The spectral gap from a supersymmetric partner

(a) On the line let W = 3x³ − x/2 + 1/4 and H₋ = −d²/dx² + W² − W′. Bound the gap Δ above its ground state.
(b) As in (a), with W = 3x³ − x/2 + 3.

Bounds are rounded outwards (lower ones down, upper ones up). Percentages come from the rounded numbers as printed.

(a) With Q = d/dx + W, H₋ = Q†Q annihilates the normalizable exp(−∫W). QQ† has the same spectrum without that zero, so Δ is the lowest level of H = QQ† = −d²/dx² + V, with V = W² + W′. Here V = 9x⁶ − 3x⁴ + 3x³/2 + 37x²/4 − x/4 − 7/16.

The Bakry–Émery bound Δ ≥ inf 2W′ says nothing, as 2W′ = 18x² − 1 gets down to about −1.0.

For real w(x), integrating ‖ψ′ + wψ‖² by parts gives H = A†A + U, with A = d/dx + w and U = V + w′ − w². As A†A ≥ 0, Δ ≥ inf U, and a number lies under U if the difference can be written with no negative term.

With w = ax, U = 9x⁶ − 3x⁴ + 3x³/2 + (37/4 − a²)x² − x/4 + a − 7/16, and inf U is largest near a = 2.98. For w = 47x/16,
  w′ = 47/16 and w² = 2209x²/256
  U = 9x⁶ − 3x⁴ + 3x³/2 + 159x²/256 − x/4 + 5/2
  U − 3211/1296 = (x − 1/6)²[9(x² + x/6 − 1/5)² + (11/10)(x + 19/33)² + 89/1100] + 77x²/768 ≥ 0
so Δ ≥ 3211/1296 > 2.477.

No orthogonality is needed for an upper bound on the partner. Take ψ = φ = e^(−2x²), so that ψ′/φ = −4x. Averaging over the normalized φ², x is Gaussian with mean 0 and variance 1/8, so ⟨x⟩ = 0, ⟨x²⟩ = 1/8, ⟨x³⟩ = 0, ⟨x⁴⟩ = 3/64 and ⟨x⁶⟩ = 15/512. Then
  kinetic = ⟨16x²⟩ = 2
  potential = ⟨9x⁶ − 3x⁴ + 3x³/2 + 37x²/4 − x/4 − 7/16⟩ = 135/512 − 9/64 + 37/32 − 7/16 = 431/512
and Δ ≤ 2 + 431/512 = 1455/512 < 2.842.

So 2.477 ≤ Δ ≤ 2.842, a gap of 13% of Δ itself. Numerically (uncertified) Δ ≈ 2.7938. On the same scale the lower bound misses it by 11%, and the upper by 1.7%.

(b) Here V = 9x⁶ − 3x⁴ + 18x³ + 37x²/4 − 3x + 17/2.

The Bakry–Émery bound Δ ≥ inf 2W′ says nothing, as 2W′ = 18x² − 1 gets down to about −1.0.

With w = ax, U = 9x⁶ − 3x⁴ + 18x³ + (37/4 − a²)x² − 3x + a + 17/2, and inf U is largest near a = 0.590. For w = 3x/4,
  w′ = 3/4 and w² = 9x²/16
  U = 9x⁶ − 3x⁴ + 18x³ + 139x²/16 − 3x + 37/4
  U − 17/2 = 9x⁶ − 3x⁴ + 18x³ + 139x²/16 − 3x + 3/4 = (x − 1/6)²[9(x² + x/6 − 3/4)² + 11(x + 233/264)² + 38273/783552] + (9409/11872)(x + 1193/1746)² ≥ 0
so Δ ≥ 17/2 = 8.5.

With w = kx³ + bx² + ax, U = (9 − k²)x⁶ − 2bkx⁵ − (2ak + b² + 3)x⁴ + (18 − 2ab)x³ + (−a² + 3k + 37/4)x² + (2b − 3)x + a + 17/2, and inf U is largest near a = 1.39, b = 1.89 and k = 2.08. For w = 2x³ + 5x²/3 + 4x/3,
  w′ = 6x² + 10x/3 + 4/3 and w² = 4x⁶ + 20x⁵/3 + 73x⁴/9 + 40x³/9 + 16x²/9
  U = 5x⁶ − 20x⁵/3 − 100x⁴/9 + 122x³/9 + 485x²/36 + x/3 + 59/6
  U − 29/3 = (1/6)(x + 1)² + 5x²(x² − 2x/3 − 3/2)² + (5/3)x²(x + 16/15)² + 43x²/270 ≥ 0
so Δ ≥ 29/3 > 9.66.

Take ψ = φ = e^(−5(x + 1/6)²/3), so that ψ′/φ = −10x/3 − 5/9. Averaging over the normalized φ², x is Gaussian with mean −1/6 and variance 3/20, so ⟨x⟩ = −1/6, ⟨x²⟩ = 8/45, ⟨x³⟩ = −43/540, ⟨x⁴⟩ = 1511/16200 and ⟨x⁶⟩ = 5869/72900. Then
  kinetic = ⟨100x²/9 + 100x/27 + 25/81⟩ = 160/81 − 50/81 + 25/81 = 5/3
  potential = ⟨9x⁶ − 3x⁴ + 18x³ + 37x²/4 − 3x + 17/2⟩ = 5869/8100 − 1511/5400 − 43/30 + 74/45 + 1/2 + 17/2 = 6257/648
and Δ ≤ 5/3 + 6257/648 = 7337/648 < 11.33.

So 9.66 ≤ Δ ≤ 11.33, a gap of 15% of Δ itself. Numerically (uncertified) Δ ≈ 11.077. On the same scale the lower bounds 8.50 and 9.66 miss it by 23% and 13%, and the upper by 2.3%.